A bound from hypervirial identities for a Coulomb-plus-quartic potential in three dimensions

(a) A particle in three dimensions has H = −∇² + V with V = 4r⁴ − 16/r (ħ²/2m = 1). E₀ is its lowest energy with angular momentum ℓ = 2. Bound E₀ from below using only the relations between the moments of an eigenstate.
(b) As in (a), with ℓ = 3.

Bounds are rounded outwards (lower ones down, upper ones up). Gaps and percentages come from the rounded numbers as printed.

(a) Writing ψ = r²Yf(r), with Y a spherical harmonic, makes f a radial function in 7 dimensions, with ∇²f = f″ + 6f′/r and weight r⁶.

In an eigenstate the commutator of H with rⁿ⁺¹ d/dr averages to zero. Eliminating f′² by the equation of motion leaves E⟨rⁿ⟩ = ⟨rⁿV + rⁿ⁺¹V′/(2n + 2)⟩ − (n(n − 5)(n + 5)/(4(n + 1)))⟨rⁿ⁻²⟩. A combination of these reads E⟨w⟩ = ⟨wU⟩, and if its weight w(r) is positive then E ≥ inf U.

Here
  n = 1: E⟨r⟩ = ⟨8r⁵ − 12 + 3/r⟩
The weight w = r gives wU = 8r⁵ − 12 + 3/r, and
  r²(U + 12) = 8r⁶ + 12r² − 12r + 3 = 12(r − 1/2)² + 8r⁶ ≥ 0
so E₀ ≥ −12.

Upper bound. The mean energy of any trial state is at least E₀. The state f = e^(−a²r²/2) has ⟨rⁿ⁺²⟩/⟨rⁿ⟩ = (n + 7)/(2a²) and ⟨r⟩ = 16/(5√π·a), and kinetic energy 7a²/2. So ⟨H⟩ = 7a²/2 + 63/a⁴ − 256a/(15√π), which has a minimum near a = 2.15, and a = 9/4 gives E₀ ≤ 567/32 + 1792/729 − 192/(5√π) < −1.48.

So −12.00 ≤ E₀ ≤ −1.48, a gap of 63% of the kinetic energy (16.7). Numerically (uncertified) E₀ ≈ −1.784. On the same scale the lower bound misses it by 61%, and the upper by 1.8%.

(b) Writing ψ = r³Yf(r), with Y a spherical harmonic, makes f a radial function in 9 dimensions, with ∇²f = f″ + 8f′/r and weight r⁸.

Eliminating f′² by the equation of motion leaves E⟨rⁿ⟩ = ⟨rⁿV + rⁿ⁺¹V′/(2n + 2)⟩ − (n(n − 7)(n + 7)/(4(n + 1)))⟨rⁿ⁻²⟩.

Here
  n = 1: E⟨r⟩ = ⟨8r⁵ − 12 + 6/r⟩
The weight w = r gives wU = 8r⁵ − 12 + 6/r, and
  r²(U + 4) = 8r⁶ + 4r² − 12r + 6 = (r − 3/4)²(8r⁴ + 12r³ + 27r²/2 + 27r/2 + 47/8) + (345/32)(r − 1/2)² ≥ 0
so E₀ ≥ −4.

Upper bound. The state f = e^(−a²r²/2) has ⟨rⁿ⁺²⟩/⟨rⁿ⟩ = (n + 9)/(2a²) and ⟨r⟩ = 128/(35√π·a), and kinetic energy 9a²/2. So ⟨H⟩ = 9a²/2 + 99/a⁴ − 512a/(35√π), which has a minimum near a = 2.07, and a = 2 gives E₀ ≤ 18 + 99/16 − 1024/(35√π) < 7.69.

So −4.00 ≤ E₀ ≤ 7.69, a gap of 60% of the kinetic energy (19.4). Numerically (uncertified) E₀ ≈ 7.552. On the same scale the lower bound misses it by 60%, and the upper by 0.71%.